Squares of differential operators for a position-dependent mass

(a) On the line, with p = −i d/dx, let H = (1/2)px²p + p² + (1/2)x⁴ − 2x². Enclose E₀, the infimum of ⟨H⟩.
(b) As in (a), with H = px²p + p² + (1/2)x⁴ − 2x².
(c) As in (a), with H = 4px²p + p² + (1/2)x⁴ − 2x².

Bounds are rounded outwards (lower ones down, upper ones up). Gaps and percentages come from the rounded numbers as printed.

(a) H is real, so take ψ real. Products are reduced by parts: ∫fψψ′ = −½∫f′ψ².

The squares
  (1/2)‖x²ψ − (52/25)ψ‖² = ⟨(1/2)x⁴ − (52/25)x² + 1352/625⟩
  (1/2)‖xψ′‖² = ⟨(1/2)px²p⟩
  ‖ψ′ + (7/25)xψ‖² = ⟨p² + (49/625)x² − 7/25⟩
  (1/625)‖xψ‖² = ⟨(1/625)x²⟩
add up to ⟨H + 1177/625⟩, so E₀ ≥ −1177/625 > −1.884.

Mixing xψ′ into the squares does better:
  (1/2)‖x²ψ + xψ′ − (3/4)ψ‖² = ⟨(1/2)px²p + (1/2)x⁴ − (9/4)x² + 21/32⟩
  ‖ψ′ + (1/2)xψ‖² = ⟨p² + (1/4)x² − 1/2⟩
These add up to ⟨H + 5/32⟩, so E₀ ≥ −5/32 > −0.157.

The state e^(−x²/3) has ⟨px²p⟩ = 3/4, ⟨p²⟩ = 1/3, ⟨x⁴⟩ = 27/16 and ⟨x²⟩ = 3/4, so E₀ ≤ 3/8 + 1/3 + 27/32 − 3/2 = 5/96 < 0.053.

The state (1 + x²/2)e^(−x²/2) has ⟨px²p⟩ = 35/36, ⟨p²⟩ = 5/18, ⟨x⁴⟩ = 91/36 and ⟨x²⟩ = 55/54, so E₀ ≤ 35/72 + 5/18 + 91/72 − 55/27 = −1/108 < −0.009.

So −0.157 ≤ E₀ ≤ −0.009, a gap of 8.6% of the height above the least value of H's Weyl symbol (1.73). Numerically (uncertified) E₀ ≈ −0.0168. On the same scale the lower bounds −1.884 and −0.157 miss it by 108% and 8.1%, and the upper bounds 0.053 and −0.009 by 4.0% and 0.45%.

(b) The squares
  (1/2)‖x²ψ − (21/10)ψ‖² = ⟨(1/2)x⁴ − (21/10)x² + 441/200⟩
  ‖xψ′‖² = ⟨px²p⟩
  ‖ψ′ + (11/40)xψ‖² = ⟨p² + (121/1600)x² − 11/40⟩
  (39/1600)‖xψ‖² = ⟨(39/1600)x²⟩
add up to ⟨H + 193/100⟩, so E₀ ≥ −193/100 = −1.93.

Mixing xψ′ into the squares does better:
  (1/2)‖x²ψ + (11/8)xψ′ − (3/16)ψ‖² = ⟨(121/128)px²p + (1/2)x⁴ − (9/4)x² + 75/512⟩
  (7/128)‖xψ′ + (1/14)ψ‖² = ⟨(7/128)px²p − 13/3584⟩
  ‖ψ′ + (1/2)xψ‖² = ⟨p² + (1/4)x² − 1/2⟩
These add up to ⟨H − 5/14⟩, so E₀ ≥ 5/14 > 0.357.

The state e^(−x²/3) has ⟨px²p⟩ = 3/4, ⟨p²⟩ = 1/3, ⟨x⁴⟩ = 27/16 and ⟨x²⟩ = 3/4, so E₀ ≤ 3/4 + 1/3 + 27/32 − 3/2 = 41/96 < 0.428.

So 0.357 ≤ E₀ ≤ 0.428, a gap of 3.7% of the height above the least value of H's Weyl symbol (1.92). Numerically (uncertified) E₀ ≈ 0.4163. On the same scale the lower bounds −1.930 and 0.357 miss it by 122% and 3.1%, and the upper by 0.61%.

(c) The squares
  (1/2)‖x²ψ − (21/10)ψ‖² = ⟨(1/2)x⁴ − (21/10)x² + 441/200⟩
  4‖xψ′‖² = ⟨4px²p⟩
  ‖ψ′ + (11/40)xψ‖² = ⟨p² + (121/1600)x² − 11/40⟩
  (39/1600)‖xψ‖² = ⟨(39/1600)x²⟩
add up to ⟨H + 193/100⟩, so E₀ ≥ −193/100 = −1.93.

Mixing xψ′ into the squares does better:
  (1/2)‖x²ψ + (14/5)xψ′ + (14/15)ψ‖² = ⟨(98/25)px²p + (1/2)x⁴ − (49/15)x² − 196/225⟩
  (2/25)‖xψ′ + (3/4)ψ‖² = ⟨(2/25)px²p − 3/200⟩
  ‖ψ′ + (11/10)xψ‖² = ⟨p² + (121/100)x² − 11/10⟩
  (17/300)‖xψ‖² = ⟨(17/300)x²⟩
These add up to ⟨H − 143/72⟩, so E₀ ≥ 143/72 > 1.98.

The state e^(−x²/4) has ⟨px²p⟩ = 3/4, ⟨p²⟩ = 1/4, ⟨x⁴⟩ = 3 and ⟨x²⟩ = 1, so E₀ ≤ 3 + 1/4 + 3/2 − 2 = 11/4 = 2.75.

So 1.98 ≤ E₀ ≤ 2.75, a gap of 32% of the height above the least value of H's Weyl symbol (2.38). Numerically (uncertified) E₀ ≈ 2.379. On the same scale the lower bounds −1.93 and 1.98 miss it by 181% and 17%, and the upper by 16%.